Exactly solvable pieces for the SU(3) Heisenberg model on a 1/4-depleted simple cubic lattice, J = (1, 1/2, 1/2, 1)

SU(3) spins, each with three colours, sit on an infinite simple cubic lattice with 1/4 of its sites removed. Its 3D cell has six sites (A1, A2, B, C1, C2, D), and C2(1,0,0) is C2 shifted by (1,0,0) cells. Each cell's twelve bonds form four symmetry classes:
class 1, J₁ = 1: A1–C2, A1–C2(1,0,0), A2–C1, A2–C1(−1,0,0) (making chains)
class 2, J₂ = 1/2: A1–B, A1–B(1,0,0), A2–B(0,−1,0), A2–B(1,−1,0) (making one-dimensional strands)
class 3, J₃ = 1/2: A1–D(0,1,−1), A2–D (making three-site paths)
class 4, J₄ = 1: A1–C1, A2–C2 (making dimers)
H = Σ J Pᵢⱼ counts each bond once, and Pᵢⱼ swaps two sites' colours. Bound the ground-state energy per site, e.

Decimal bounds are rounded outwards (lower ones down, upper ones up). Gaps and percentages come from the printed numbers.

Let pₖ be the mean of ⟨P⟩ over class k. The classes have 2/3, 2/3, 1/3 and 1/3 bonds per site, so e = (2/3)p₁ + (1/3)p₂ + (1/6)p₃ + (1/3)p₄. An operator inequality on a small piece, averaged over its symmetry copies, constrains p₁, p₂, p₃ and p₄ in any state. Minimizing e under such constraints gives a lower bound. A piece's sites are numbered as listed. The sum C of all swaps within a set equals Σ (column − row) over the boxes of its Young diagram, which has at most three rows, and subsets' diagrams combine by the Littlewood–Richardson rule. Diagrams are given by row lengths, in the order of the C terms.

Single bonds allow −1 ≤ p₁, p₂, p₃, p₄ ≤ 1, so e ≥ −3/2, with the optimum p = (−1, −1, −1, −1).

Stars.
(a) On the four-arm star {A1, C1, C2, C2(1,0,0), D(0,1,−1)}, P₁₂+P₁₃+P₁₄+P₁₅ = C(1…5) − C(2…5) has minimum −2, at [2,2,1] [2,2] (C = −2, 0) and [3,1,1] [3,1] (C = 0, 2), and next −1, at [4,1] [4] (C = 5, 6). Its bonds 1–3, 1–4 (class 1), 1–5 (class 3) and 1–2 (class 4) give 2p₁ + p₃ + p₄ ≥ −2, which the last optimum's −4 violates.
(b) On the five-arm star {A1, B, C1, C2, B(1,0,0), C2(1,0,0)}, P₁₂+P₁₃+P₁₄+P₁₅+P₁₆ = C(1…6) − C(2…6) has minimum −2, at [3,2,1] [3,2] (C = 0, 2) and [4,1,1] [4,1] (C = 3, 5), and next −1, for example at [2³] [2,2,1] (C = −3, −2). Its bonds 1–4, 1–6 (class 1), 1–2, 1–5 (class 2) and 1–3 (class 4) give 2p₁ + 2p₂ + p₄ ≥ −2, which the last optimum's −5 violates.
By (a) and (b), e = (1/6)(2p₁ + p₃ + p₄) + (1/6)(2p₁ + 2p₂ + p₄) ≥ −1/3 − 1/3 = −2/3, now at p = (−1/2, 0, 0, −1).

Complete multipartite pieces.
(c) On the square {A1, A2, C1, C2} (opposite corners first), P₁₃+P₁₄+P₂₃+P₂₄ = C(1…4) − C(3,4) − C(1,2) has minimum −2, at [2,1,1] [2] [1,1] (C = −2, 1, −1) and [2,2] [2] [2] (C = 0, 1, 1), up to swapping like groups of sites, and next 0, for example at [2,1,1] [1,1] [1,1] (C = −2, −1, −1). Its bonds 1–4, 2–3 (class 1) and 1–3, 2–4 (class 4) give 2p₁ + 2p₄ ≥ −2, which the last optimum's −3 violates.
They gain nothing, as p = (−1, 0, 0, 0) has the same energy and satisfies the earlier ones and all 3 inequalities kept for these pieces. The others are 2p₁ + 2p₂ ≥ −2, from equal weights on the square {A1, A1(1,0,0), B(1,0,0), C2(1,0,0)} (opposite corners first); and 4p₂ ≥ −2, from equal weights on the square {A1, A2(0,1,0), B, B(1,0,0)} (opposite corners first).

Trial states give upper bounds.
A group of n sites, antisymmetrized in n colours, has P = −1 inside. Between groups of n and m sites with s colours in common, ⟨P⟩ = s/(nm).
Colour {A1, B, C1} with 1,2,3 and {A2, C2, D} with 1,2,3, and repeat in every cell. Then p₁ = 1/3, p₂ = (−1 + 3 × 1/3)/4 = 0, p₃ = (−1 + 1/3)/2 = −1/3 and p₄ = −1, so e ≤ −1/6 < −0.1666.
Random colours have e = 1/2, and the trial state gains 2/3 on that.

Each row keeps the pieces above it, except in the last column. Gaps run from the exact fractions above to the −1/6 of the trial state, relative to that gain.
pieces added | inequalities kept for these pieces (the strongest for each left side) | e ≥ | gap | e ≥ from these and single bonds
single bonds | 8 | −1.5000 | 200% | −1.5000
stars | 29 | −0.6667 | 75% | −0.6667
complete multipartite pieces | 3 | −0.6667 | 75% | −0.8334
The last column also rests on:
  for complete multipartite pieces, e = (1/6)p₃ + (1/6)(2p₁ + 2p₄) + (1/6)(2p₁ + 2p₂) ≥ −1/6 − 1/3 − 1/3 = −5/6
Of the inequalities kept in all rows together, 27 aren't printed above, as no bound in the table needs them.

So −0.6667 ≤ e ≤ −0.1666. The trial state leaves slack 4/3 in (a) and 5/3 in (b). Multiplied by 1/6 and 1/6, that is 44% and 56% of the gap of 1/2.

With unweighted pieces alone, the bound depends on the number of colours as follows:
colours | inequalities that decide | e ≥
2 | 2p₁ + p₃ + p₄ ≥ −1 (four-arm star); 2p₁ + 2p₂ + p₄ ≥ −1 (five-arm star) | −1/3
3 | 2p₁ + p₃ + p₄ ≥ −2 (four-arm star); 2p₁ + 2p₂ + p₄ ≥ −2 (five-arm star) | −2/3
4 | 2p₁ + p₃ + p₄ ≥ −3 (four-arm star); 2p₁ + 2p₂ + p₄ ≥ −3 (five-arm star) | −1
5 | p₁ ≥ −1 (bond); p₄ ≥ −1 (bond); 2p₁ + 2p₂ + p₃ + p₄ ≥ −4 (six-arm star) | −7/6
6 | p₁ ≥ −1 (bond); p₄ ≥ −1 (bond); 2p₁ + 2p₂ + p₃ + p₄ ≥ −5 (six-arm star) | −4/3
8 | p₁ ≥ −1 (bond); p₂ ≥ −1 (bond); p₃ ≥ −1 (bond); p₄ ≥ −1 (bond) | −3/2